Is there a complete gap above band 2 of a rhombohedral lattice with space group R3̄c?

An atom in the infinite continuum has H = −∇² + V with

V = −1.5 [cos(x − 2z) + cos(y + 2z) + cos(x − y + 2z)] + 1.5 [sin(2x − y) − sin(x − 2y) − sin(x + y)] sin 3z.

The coordinates are the phases bᵢ·r of the conventional cell's reciprocal basis, so ∇² = ∂x² + ∂x∂y + ∂y² + 0.25∂z², with energies in units of ħ²b₁²/2m. Reciprocal vectors G = (h, j, l) have integer entries with j + l − h divisible by 3, and |G|² = h² + hj + j² + 0.25l². Bound Δ = min E₃(k) − max E₂(k), over the whole Brillouin zone of the primitive cell. Γ is the point k = 0.

Bounds are rounded outwards (lower ones down, upper ones up), and squared distances are rounded up. Percentages and bounds on Δ come from the printed numbers, unless marked “before rounding” or “by slope”.

Term by term V ≥ −(1.5×3 + 1.5×3) = −9, and subdividing the cell proves V ≥ v = −4.51. Treated as separate oscillators (uncertified), the wells give Δ ≈ 2.0.

well at (in units of π) | per primitive cell | V | curvatures κ | quanta √(2κ) | lowest level
(0, 0, 0) | 2 | −4.50 | 2.25, 2.25, 4.50 | 2.12, 2.12, 3.00 | −0.88
(1/12, 2/3, 1/6) | 6 | −4.24 | 2.72, 7.68, 9.85 | 2.33, 3.92, 4.44 | 1.11

Symmetry and time reversal leave 1/12 of the zone, a polyhedron with corners (5/12, 5/12, 0), (0, 0, 3/2), (0, 0, −3/2), (3/4, 0, −1/2), (1/4, 0, 3/2), (1/4, 0, −3/2), (2/3, 1/6, −1/2), (1/6, 1/6, 3/2) and (1/6, 1/6, −3/2), where |k|² ≤ 31/48. Plane waves up to a cutoff give upper bounds. On the rest H(k) ≥ d(G) = (|G| − |k|max)² − 4.51. If every d exceeds 0, subtracting Σ V|G⟩⟨G|V/(d) over them (Schur) gives a lower matrix, whose levels below 0 are lower bounds at every k. Where a coarse search puts the edges, the two matrices give:

G² up to | waves | least d | E₂ at Γ | E₃ at (0, 1/2, 1)
4.25 | 27 | (√5 − 0.804)² − 4.51 ≈ −2.5 | ≤ −0.895, no lower bound | ≤ 0.156, no lower bound
7.25 | 69 | (√8 − 0.804)² − 4.51 ≈ −0.4 | ≤ −1.163, no lower bound | ≤ −0.269, no lower bound
12 | 143 | (√13.25 − 0.804)² − 4.51 ≈ 3.5 | [−1.219, −1.197] | [−0.447, −0.393]
19.25 | 281 | (√20 − 0.804)² − 4.51 ≈ 8.9 | [−1.2041, −1.2028] | [−0.4152, −0.4113]
26 | 439 | (√27 − 0.804)² − 4.51 ≈ 14.8 | [−1.203418, −1.203363] | [−0.41373, −0.41341]

With 439 waves, the symmetry points and corners show that Δ ≤ −0.413 + 1.204 = 0.791:

k | levels for V = 0 | lower bands, roughly | E₂ | E₃
Γ | 0, 5/4 (×6) | −1.54 | [−1.204, −1.203] | [−0.334, −0.333]
(1/2, 0, 1/2) | 5/16 (×2), 21/16 (×4) | −1.39 | [−1.394, −1.393] | [−0.138, −0.137]
(0, 1/2, 1) | 1/2 (×2), 3/4 (×2) | −1.43 | [−1.316, −1.315] | [−0.414, −0.413]
(0, 0, 3/2) | 9/16 (×2), 17/16 (×6) | −1.37 | [−1.368, −1.367] | [−0.172, −0.170]
(5/12, 5/12, 0) | 25/48 (×3) | −1.41 | [−1.336, −1.335] | [−0.373, −0.372]
(3/4, 0, −1/2) | 5/8 (×3) | −1.38 | [−1.362, −1.361] | [−0.313, −0.312]
(2/3, 1/6, −1/2) | 31/48 (×4) | −1.37 | [−1.371, −1.370] | [−0.320, −0.318]

In between, use that H(k) − |k|² is affine in k. Cut the domain into seven cells and freeze the two lowest states of each centre. Their top Ritz value is at least E₂ and convex in k, so the corners prove E₂ ≤ −0.176:

corners (worst 6 cells) | top Ritz value there
(5/12, 5/12, 0), (0, 0, 3/2), (0, 0, −3/2), (1/4, 0, −3/2) | −1.131, −0.176, −0.854, −0.970
(5/12, 5/12, 0), (0, 0, 3/2), (3/4, 0, −1/2), (1/4, 0, −3/2) | −1.224, −0.387, −1.175, −0.704
(5/12, 5/12, 0), (0, 0, −3/2), (1/4, 0, −3/2), (1/6, 1/6, −3/2) | −0.807, −1.190, −1.283, −1.327
(5/12, 5/12, 0), (0, 0, 3/2), (1/4, 0, 3/2), (1/6, 1/6, 3/2) | −0.830, −1.173, −1.316, −1.326
(5/12, 5/12, 0), (0, 0, 3/2), (3/4, 0, −1/2), (1/4, 0, 3/2) | −1.159, −0.853, −0.936, −1.108
(5/12, 5/12, 0), (3/4, 0, −1/2), (2/3, 1/6, −1/2), (1/6, 1/6, −3/2) | −1.194, −1.281, −1.339, −0.967

For E₃, cut the domain afresh, and in each cell add to the lower matrix a large multiple of the projector on the centre's two lowest states. That has rank two, so the least eigenvalue μ is still at most E₃. For any point c, μ − |k − c|² is concave in k, so its least value at the corners bounds the whole cell. With rounded entries this gives E₃ ≥ −1.095:

corners (worst 6 cells) | μ there | c | squared distance to c | least difference
(5/12, 5/12, 0), (0, 0, 3/2), (3/4, 0, −1/2), (1/4, 0, −3/2) | −0.455, −0.608, −0.473, −0.411 | (0.11, 0, 0.13) | 0.400, 0.482, 0.509, 0.684 | −1.095
(5/12, 5/12, 0), (0, 0, 3/2), (0, 0, −3/2), (1/4, 0, −3/2) | −0.505, −0.516, −0.335, −0.363 | (0.12, 0, 0.1) | 0.388, 0.505, 0.655, 0.657 | −1.021
(5/12, 5/12, 0), (0, 0, 3/2), (3/4, 0, −1/2), (1/4, 0, 3/2) | −0.454, −0.500, −0.546, −0.425 | (0.39, 0, 0.47) | 0.241, 0.418, 0.365, 0.285 | −0.918
(5/12, 5/12, 0), (0, 0, 3/2), (1/4, 0, 3/2), (1/6, 1/6, 3/2) | −0.464, −0.306, −0.326, −0.332 | (0.24, 0.24, 0.64) | 0.197, 0.358, 0.241, 0.202 | −0.664
(5/12, 5/12, 0), (0, 0, −3/2), (1/4, 0, −3/2), (1/6, 1/6, −3/2) | −0.458, −0.286, −0.343, −0.323 | (0.24, 0.24, −0.63) | 0.193, 0.363, 0.245, 0.206 | −0.651
(5/12, 5/12, 0), (3/4, 0, −1/2), (1/4, 0, −3/2), (1/6, 1/6, −3/2) | −0.409, −0.365, −0.370, −0.348 | (0.34, 0.22, −0.71) | 0.186, 0.138, 0.233, 0.199 | −0.603

Conversely, E₂ ≥ −1.203418 at Γ and E₃ ≤ −0.41341 at (0, 1/2, 1), so Δ ≤ 0.790008. The slack is the distance to that, as a share of its size. Now bisect the worst cell repeatedly, each half keeping its parent's bound if that is better. Here the corner values and distances aren't rounded. For comparison, the last column uses only that √(E + 4.51) has slope at most 1 in k, with at least as many cells.

cells | max E₂ ≤ | min E₃ ≥ | Δ ≥ | slack | time | Δ ≥, by slope
7 + 7 | −0.176 | −1.092 | −0.916 | 216% | 0.8 s | −6.520
40 + 40 | −1.090 | −0.521 | 0.569 | 28% | 6.6 s | −2.266
200 + 200 | −1.1993 | −0.4146 | 0.7847 | 0.67% | 36 s | −0.703
800 + 200 | −1.2033 | −0.4146 | 0.7887 | 0.17% | 53 s | −0.003

So 0.7887 ≤ Δ ≤ 0.790008, and the gap is complete. Before rounding, the cutoff's uncertainty in the two levels behind the upper bound makes up 32% of this interval. Discarding the cells whose bounds rule them out puts the maximum within 0.096 of Γ, up to symmetry. The oscillator estimate is about 2.5 times the gap.

The same proof at other depths gives:

V scaled by | max E₂ | min E₃ | Δ
0.25 | [0.770, 0.771] | [0.570, 0.575] | [−0.201, −0.195]
0.5 | [0.169, 0.171] | [0.409, 0.412] | [0.238, 0.243]
0.75 | [−0.496, −0.493] | [0.042, 0.044] | [0.535, 0.540]
1 | [−1.203418, −1.2033] | [−0.4146, −0.41341] | [0.7887, 0.790008]

The gap opens between 0.25 and 0.5 times this depth.